Density-matrix conditions for a C₁₂H₁₀ hydrocarbon with two squares in the Hubbard model

The molecule is C₁₂H₁₀, with the SMILES C=CC1=CC(C=C)=C1C1=CC=C1. Its 12 carbons, numbered in that order, have one π orbital each, and the 13 bonds are 1–2–…–7, 8–9–10–11–12, 3–8, 5–8 and 9–12. The Hamiltonian is H = −Σ tᵢⱼhᵢⱼ + U Σ nᵢ↑nᵢ↓, where hᵢⱼ = Σσ (c†ᵢσ cⱼσ + h.c.) hops along a bond. The hopping tᵢⱼ is 1.1 on 1–2 and 6–7, 0.9 on 2–3, 5–6 and 8–9, and 1 on the other bonds, with U = 4.

We bound E₀, the lowest energy of this finite lattice model with 12 π electrons and any spin, by minimizing ⟨H⟩ under conditions that every two-electron density matrix obeys. The dual solutions are verified in interval arithmetic.

Bounds are rounded outwards (lower ones down, upper ones up, after a tiny safety margin that can shift even round values). Gaps, gains and their percentages come from the printed numbers.

The Hückel levels are ±2.416, ±1.955, ±1.421, ±0.998, ±0.420 and 0 (twice), so 12 free electrons leave an open shell, with two in the two orbitals at 0. The best determinant found, which breaks spin symmetry with |n↑ − n↓| up to 0.84, gives E₀ ≤ −5.745 and a Lanczos vector of spin 0 over 853,776 determinants gives E₀ ≤ −6.903, a correlation energy of 1.158.

Averaged over spin rotations and the four permutations of the atoms that preserve H, the one- and two-electron density matrices have 2169 distinct entries, which fix ⟨H⟩ and are tied by ⟨Σnᵢ⟩ = 12 and ⟨c†c(Σnᵢ − 12)⟩ = 0. Condition D asks for ⟨A†A⟩ ≥ 0 for every combination A of products cc, which gives blocks of 78 singlet and 66 triplet pairs. Alone, it lets all 66 electron pairs take the ground state of two electrons with the one-body terms divided by 11. That energy is at least −0.4033 for a singlet and −0.3974 for a triplet, so E₀ ≥ 66×(−0.4033) = −26.6178. This puts 9.48 electrons in one orbital.

Q does the same for c†c†, and G for c†c less a constant, with 144 charge and 144 spin operators. T1 and T2 ask for ⟨A†A + AA†⟩ ≥ 0 with A made of ccc or of c†cc, in which three-electron terms cancel. Here their terms lie on at most two atoms or on one of the 18 connected triples. Symmetry splits the blocks further.

conditions | largest block | seconds | E₀ ≥ | gap/correlation energy
DQ | 43 | 5.8 | −10.127 | 278%
DG | 74 | 15 | −7.422 | 45%
DQG | 74 | 18 | −7.361 | 40%
DQG + T1 | 84 | 23 | −7.202 | 26%
DQG + T2 terms within a bond | 74 | 21 | −7.361 | 40%
DQG + T2 terms on any two atoms | 206 | 30 | −7.158 | 22%
DQG + T1 + T2 | 260 | 51 | −7.073 | 15%

The optima found violate the missing conditions by these lowest eigenvalues, for A with a unit vector of coefficients over distinct products of spin orbitals.

optimum | Q (singlet, triplet) | G (charge, spin) | T1 (spin ½, 3/2) | T2 (spin ½, 3/2)
D | −4.8, −4.8 | −22, −47 | −3.9, −2.9 | −25, −25
DQ | imposed | −0.91, −0.71 | −0.13, −0.063 | −0.86, −0.70
DG | −0.084, −0.012 | imposed | −0.056, −0.031 | −0.078, −0.041
DQG | imposed | imposed | −0.023, −0.028 | −0.037, −0.042
DQG + T1 | imposed | imposed | imposed | −0.033, −0.036

A most violated T2 operator at the DQG optimum has 0%, 31% and 69% of its weight on one, two and three atoms. Of the 0.288 that T1 and T2 gain together, T1 alone brings 55% and T2 within bonds 0%. Taking one block out of DQG lowers its unrounded bound by 0.362 for G's spin block, 0.140 for G's charge block, 0.059 for D's singlets and 0.059 for Q's singlets, and by under 0.001 for D's triplets or Q's triplets. Some of the uncertified optimal moments compare with the symmetry-averaged trial state's as follows.

moment | DQ | DQG | all five | trial state
⟨n₁↑n₁↓⟩ | 0.046 | 0.075 | 0.080 | 0.081
⟨n₂↑n₂↓⟩ | 0.052 | 0.099 | 0.101 | 0.101
⟨n₃↑n₃↓⟩ | 0.047 | 0.086 | 0.096 | 0.097
⟨n₄↑n₄↓⟩ | 0.049 | 0.075 | 0.080 | 0.081
⟨n₈↑n₈↓⟩ | 0.052 | 0.092 | 0.099 | 0.100
⟨h₁₂⟩ | 1.562 | 1.311 | 1.349 | 1.384
⟨h₂₃⟩ | 0.713 | 0.746 | 0.681 | 0.614
⟨h₃₄⟩ | 0.971 | 0.838 | 0.839 | 0.831
⟨h₃₈⟩ | 0.658 | 0.713 | 0.732 | 0.727
⟨h₈₉⟩ | 1.178 | 0.916 | 0.867 | 0.778
⟨S₁·S₂⟩ | −1.370 | −0.525 | −0.527 | −0.550
⟨S₂·S₃⟩ | −0.410 | −0.218 | −0.178 | −0.144
⟨S₃·S₄⟩ | −0.655 | −0.299 | −0.323 | −0.348
⟨S₃·S₈⟩ | −0.308 | −0.214 | −0.260 | −0.282
natural occupation 5 | 1.738 | 1.450 | 1.393 | 1.329
natural occupation 6 | 1.000 | 1.000 | 1.000 | 1.000
natural occupation 7 | 1.000 | 1.000 | 0.999 | 1.000
natural occupation 8 | 0.262 | 0.550 | 0.605 | 0.671

As U varies, the first three rungs give these lower bounds.

U | best determinant | trial spin | E₀ ≤ | DQ | DG | DQG | last gap/correlation energy
−4 | −29.745 | 0 | −30.903 | −264.001 | −31.467 | −31.360 | 39%
1 | −11.633 | 0 | −11.840 | −12.620 | −11.932 | −11.915 | 36%
2 | −9.075 | 0 | −9.741 | −11.549 | −10.014 | −9.973 | 35%
4 | −5.745 | 0 | −6.903 | −10.127 | −7.422 | −7.361 | 40%
8 | −3.119 | 0 | −4.164 | −8.406 | −4.749 | −4.703 | 52%
16 | −1.594 | 0 | −2.236 | −6.513 | −2.697 | −2.675 | 68%